As–D stretches of AsH₂⁻, deuterated, with 3 quanta

In AsH₂⁻, take 2 As–D bonds that share their As atom (with D in place of H), and no other motion. With Δrᵢ a bond's extension and Morse parameters a = 1.62 Å⁻¹, let xᵢ = aᵢΔrᵢ ∈ ℝ, pᵢ = −i∂/∂xᵢ and yᵢ = 1 − exp(−xᵢ). Masses, angles and B3LYP/def2-TZVPPD force constants, rounded, give in cm⁻¹

H = 22.6(p₁² + p₂²) − 0.02p₁p₂ + 23200(y₁² + y₂²) − 60y₁y₂.

With eigenvalues E₀ ≤ E₁ ≤ … counted by multiplicity, enclose the cluster E₆ to E₉, in which the bonds share 3 quanta. All claims are about this model, not about experiment.

Bounds, including derived ones and the highest Ritz value, are rounded outwards (lower ones down, upper ones up), and the fraction paid for each cross term is rounded up. Percentages come from the printed numbers.

Uncoupled, the Morse levels are 1448.199(v + ½) − 22.6(v + ½)². In products of those states the cluster's diagonal energies are 5510.2 for |30⟩, |03⟩; 5600.5 for |21⟩, |12⟩. Moving one quantum gives elements such as ⟨30|H|21⟩ = −2.0 and ⟨21|H|12⟩ = −2.3; for harmonic bonds 1 and 2 with a single quantum it would be −0.01·32.04 − 30/32.04 = −1.3, where 32.04 is √(23200/22.6). The eigenvalues of this block are the usual local-mode estimate, and are not bounds.

To count levels, pay for each cross term out of its two squares (2|ab| ≤ a² + b²). That leaves 0.999 of the pᵢ² terms and 0.998 of the yᵢ² terms, so H is at least a sum of Morse oscillators with levels 1446.026(v + ½) − 22.5774(v + ½)². It gives E₆ ≥ 5501.8, which is 8.34 too low. But it has just 10 states with at most 3 quanta, and the lowest of the others, |04⟩, proves E₁₀ ≥ 6767.2.

That is 1164 above the highest Ritz value in those 10 products, 5602.80, so Temple's inequality, with that Ritz vector's variance, gives E₉ ≥ 5602.79. For the other levels it would divide by spacings inside the cluster. Lehmann's method needs only the outer gap: if (H − λ)(H − 6767.2) is negative on a j-dimensional space, then E_(10−j) > λ. The table gives the distance between Lehmann's and Ritz's bounds before rounding (but with their floating-point margins), for three levels and for the widest in the cluster, which is also given relative to the cluster's spread of 92.7.

quanta in the basis | functions | E₀ | E₆ | E₉ | widest | widest/spread | time
≤ 3 | 10 | 2.9×10⁻⁷ | 0.0018 | 0.0033 | 0.0033 | 0.0036% | 20 ms
≤ 5 | 21 | 2.2×10⁻⁸ | 0.00013 | 0.00014 | 0.00025 | 0.00027% | 20 ms
≤ 7 | 36 | 2.6×10⁻⁸ | 1.7×10⁻⁶ | 1.2×10⁻⁶ | 3.1×10⁻⁶ | 3.3×10⁻⁶% | 30 ms
≤ 9 | 55 | 3.6×10⁻⁸ | 4.6×10⁻⁸ | 3.0×10⁻⁸ | 5.8×10⁻⁸ | 6.3×10⁻⁸% | 30 ms

The best enclosures are 1436.88412 ≤ E₀ ≤ 1436.88413 and the following. The last column is the Ritz state's weight on products with all quanta in one bond, uncertified.

level | enclosure | block's eigenvalue | which is | weight
E₆ | [5510.14349, 5510.14350] | 5510.144384 | too high | 1.00
E₇ | [5510.15467, 5510.15468] | 5510.155655 | too high | 1.00
E₈ | [5598.24226, 5598.24227] | 5598.24341 | too high | 0.0005
E₉ | [5602.79455, 5602.79456] | 5602.79572 | too high | 0.0004

The same calculation encloses the lower clusters. The lowest 2 levels of a cluster span [2.3957, 2.3958] with 1 quantum, [0.19495, 0.19497] with 2 and [0.011170, 0.011190] with 3. So for these As–D bonds the span provably shrinks from 1 to 3 quanta.

Gaps and ratios use the printed bounds unless stated. Intermediate decimals and uncertified values are each rounded from full precision.